Two charged anyons with statistics parameter 1/4 in a trap, between two solvable couplings

Two anyons in a plane gain the phase exp(iπα), α = 1/4, on exchange, and their wavefunction vanishes at contact. They have H = ½(p₁² + p₂² + r₁² + r₂²) + V in oscillator units, with V = 1/r at distance r. E is the lowest level with relative angular momentum −2 + α and an unexcited centre of mass.

Bounds are rounded outwards (lower ones down, upper ones up), and λ's fraction of the way between the solvable couplings is rounded down. Relative errors come from the printed numbers.

Write the state as f(r) times the free r^(7/4) exp(−r²/4). On f, H = 15/4 + K + V, and means ⟨…⟩ have the weight r^(9/2) exp(−r²/2). Here Krᵏ = k rᵏ − k(k + 7/2) rᵏ⁻². With V = λ/r and ε = E − 15/4, f = Σcₖrᵏ needs k(k + 7/2)cₖ = λcₖ₋₁ + (k − 2 − ε)cₖ₋₂, with c₀ = 1.

At λ = 0, f = 1 has ε = 0.

To end at degree 1 the series needs ε = 1, and then c₁ = (2/9)λ and c₂ = −1/11 + (2/99)λ². The largest zero of c₂, λ² = 9/2, λ ≈ 2.12132, gives the nodeless ground state f ≈ 1 + 0.4714r.

ε(λ) is concave, being a minimum of linear functions, and λ = 1 lies at least 0.47140 of the way from 0 to 2.12132, so ε ≥ 0.47140 ≥ 0.471. The two exact states, used as trial states, give the tangents 1 × 0.49812 ≤ 0.499 and 1 − 1.12132 × 0.44724 ≤ 0.499, whose slopes are their means of 1/r. The chord can be rescaled. Give the first problem 0.55 of the relative kinetic energy and 0.459 of the trap, and the second the rest. They use 2.12132(0.45³ × 0.541)^¼ ≈ 0.9996 of λ, so ε ≥ (11/4)√(0.55 × 0.459) + (15/4)√(0.45 × 0.541) − 11/4 ≥ 0.4819.

At λ = 1 itself, take ε = 0.222, the best from a scan, and stop at degree 1, working with exact coefficients and rounding only for display:
f ≈ 1 + (2/9)r
(K + V − 0.222)f ≈ 0.0002222 + 0.1729r.
Both are positive, so Barta gives ε ≥ 0.222.

⟨Krᵏ⟩ = 0 and ⟨r⟩ = μ = √2 Γ(13/4)/Γ(11/4) ≈ 2.241535 give ⟨r²⟩ = 11/2. So Barta's unrounded f has ⟨f²⟩ ≈ 2.2678, mean 0.222 + 0.264206 and variance 0.002762. The second level is 2 at λ = 0, and it rises with λ, so Temple subtracts 0.002762/(2 − 0.486206).

Against the estimate ε ≈ 0.48485877 from 14 powers:
method | ε | relative error
chord | ≥ 0.471 | 2.9%
rescaled chord | ≥ 0.4819 | 0.61%
series of degree 1 | ≥ 0.222 | 54%
Temple | ≥ 0.48438 | 0.099%
better tangent | ≤ 0.499 | 2.9%
mean of Barta's f | ≤ 0.4863 | 0.30%
Hence 4.23438 ≤ E ≤ 4.2363.